Temple's bound with a proved gap for a 12-site piece of the triangular lattice in the Hubbard model

The sites, with one orbital each, lie on a triangular grid:

   1
 2   3   4   5   6
   7   8   9
    10  11  12

The 21 nearest-neighbour bonds are 1–2–3–4–5–6, 7–8–9, 10–11–12, 1–3, 2–7, 3–7, 3–8, 4–8, 4–9, 5–9, 7–10, 8–10, 8–11, 9–11 and 9–12. The Hamiltonian is H = −t Σ hᵢⱼ + U Σ nᵢ↑nᵢ↓, where hᵢⱼ = Σσ (c†ᵢσ cⱼσ + h.c.) hops along a bond. Here t = 1 and U = 6, so energies are in units of t.

With five electrons and total spin 1/2, this finite lattice model has 8,580 multiplets, with energies E₀ ≤ E₁ ≤ …. We bound E₀ from both sides, using only products of the Hamiltonian with vectors.

Bounds are rounded outwards: lower ones (including Temple's ρ) down, and upper ones (the mean energies) up. Differences and percentages come from the printed numbers.

Temple's inequality says that a state with mean energy m and variance σ² gives E₀ ≥ m − σ²/(ρ − m), provided that m < ρ ≤ E₁. It follows from ⟨(H − E₀)(H − ρ)⟩ ≥ 0. A Ritz value for E₁ is an upper bound, so it can't serve as ρ. But the repulsion is positive, so no level Eⱼ falls as U grows, and at U = 0 all are known. The one-electron levels are −4.0920, −2.4394, −1.6599, −0.8395, −0.4701, 0.3689, 0.7081, 1.1432, 1.3483, 1.6829, 2.1135 and 2.1361. Listing their occupations from the lowest up, the free doublets begin:

level | occupations | energy
E₀ | 221 | −14.7227
E₁ | 212 | −13.9432
E₂ | 2201 | −13.9023
E₃ | 22001 | −13.5329
E₄–E₅ | 2111 | −13.1228
E₆–E₇ | 21101 | −12.7534
E₈ | 220001 | −12.6939
E₉ | 2200001 | −12.3547
E₁₀ | 2021 | −12.3433
E₁₁ | 2102 | −12.3024
E₁₂ | 122 | −12.2906
E₁₃ | 20201 | −11.9739

The free E₁ gives ρ = −13.944, but at U = 6 the best trial state has m = −12.790145, which is above it. So start from E₁₃ ≥ −11.974 and raise U in steps, with the start and the steps planned from the numerical low spectrum up to the final U. Eⱼ ≥ x means that at most j levels lie below x, so finding i of them in a window under x leaves at most j − i below the window, there and at all larger U. Residuals verify each value to 10⁻⁴ (0.3 s in all, without the planning).

U | known | eigenvalues found below that | conclusion
0.55 | E₁₃ ≥ −11.974 | −12.0018, −12.0142, −12.0658, −12.0778 | E₉ ≥ −12.078
1.2 | E₉ ≥ −12.078 | −12.0903, −12.1395, −12.2643 | E₆ ≥ −12.265
1.85 | E₆ ≥ −12.265 | −12.2828, −12.3649 | E₄ ≥ −12.365
3.1 | E₄ ≥ −12.365 | −12.3779 | E₃ ≥ −12.378
4 | E₃ ≥ −12.378 | −12.3910, −12.4898 | E₁ ≥ −12.490

So ρ = −12.490 is valid at U = 6, whereas such a chain from E₉ or E₁₁ is estimated to end near −12.72 or −12.69. The trial states are Lanczos vectors grown from the free ground doublet, which has Σ⟨nᵢ↑nᵢ↓⟩ = 0.02285 + 0.05735 + 0.09314 + 0.03647 + 0.03451 + 0.00136 + 0.05388 + 0.05999 + 0.09005 + 0.01959 + 0.05740 + 0.01361 = 0.54020, and so m ≈ −14.7227 + 6×0.54020. The tridiagonal matrix begins with −11.48, −0.85, 6.00, −0.53, 0.99 on its diagonal and 3.67, 4.43, 7.52, 6.04 beside it. Lehmann's bound is Temple's for the vector of the same Krylov space that makes it highest. Widths are shares of the 1.31 that m gains in all.

Lanczos steps | m ≥ E₀ | σ² | ρ − m | Temple | width | Lehmann | width
0 | −11.481 | 13.4 | −1.009 | no bound | – | no bound | –
1 | −12.6236 | 1.74 | 0.1336 | −25.7 | 998% | −25.0 | 945%
2 | −12.723 | 0.324 | 0.233 | −14.12 | 107% | −13.89 | 89%
3 | −12.759 | 0.145 | 0.269 | −13.30 | 41% | −13.12 | 28%
4 | −12.774 | 0.0701 | 0.284 | −13.03 | 20% | −12.92 | 11%
6 | −12.784 | 0.0215 | 0.294 | −12.858 | 5.6% | −12.816 | 2.4%
8 | −12.7878 | 0.00913 | 0.2978 | −12.819 | 2.4% | −12.799 | 0.85%
10 | −12.7895 | 0.00292 | 0.2995 | −12.7993 | 0.75% | −12.7932 | 0.28%
12 | −12.7899 | 0.000847 | 0.2999 | −12.7928 | 0.22% | −12.7911 | 0.092%
15 | −12.79011 | 0.000152 | 0.30011 | −12.79062 | 0.039% | −12.79031 | 0.015%
20 | −12.790145 | 0.0000080 | 0.300145 | −12.790172 | 0.0021% | −12.790156 | 0.00084%

Taking E₀ ≈ −12.790145, after four steps the upper bound is off by 0.016 and Temple's by 0.24. The inequality allows the admixed states to sit at ρ, 0.300 above E₀, while their typical excitation energy σ²/(m − E₀) is 0.0701/0.016 ≈ 4.4. The numerical E₁ ≈ −12.110 in place of ρ would narrow Temple's last bracket by a factor of 2.27. Temple's last bound is −12.790172, and Lehmann's best gives −12.790156 ≤ E₀ ≤ −12.790145. This doublet is nondegenerate, with the next at least 0.300145 higher.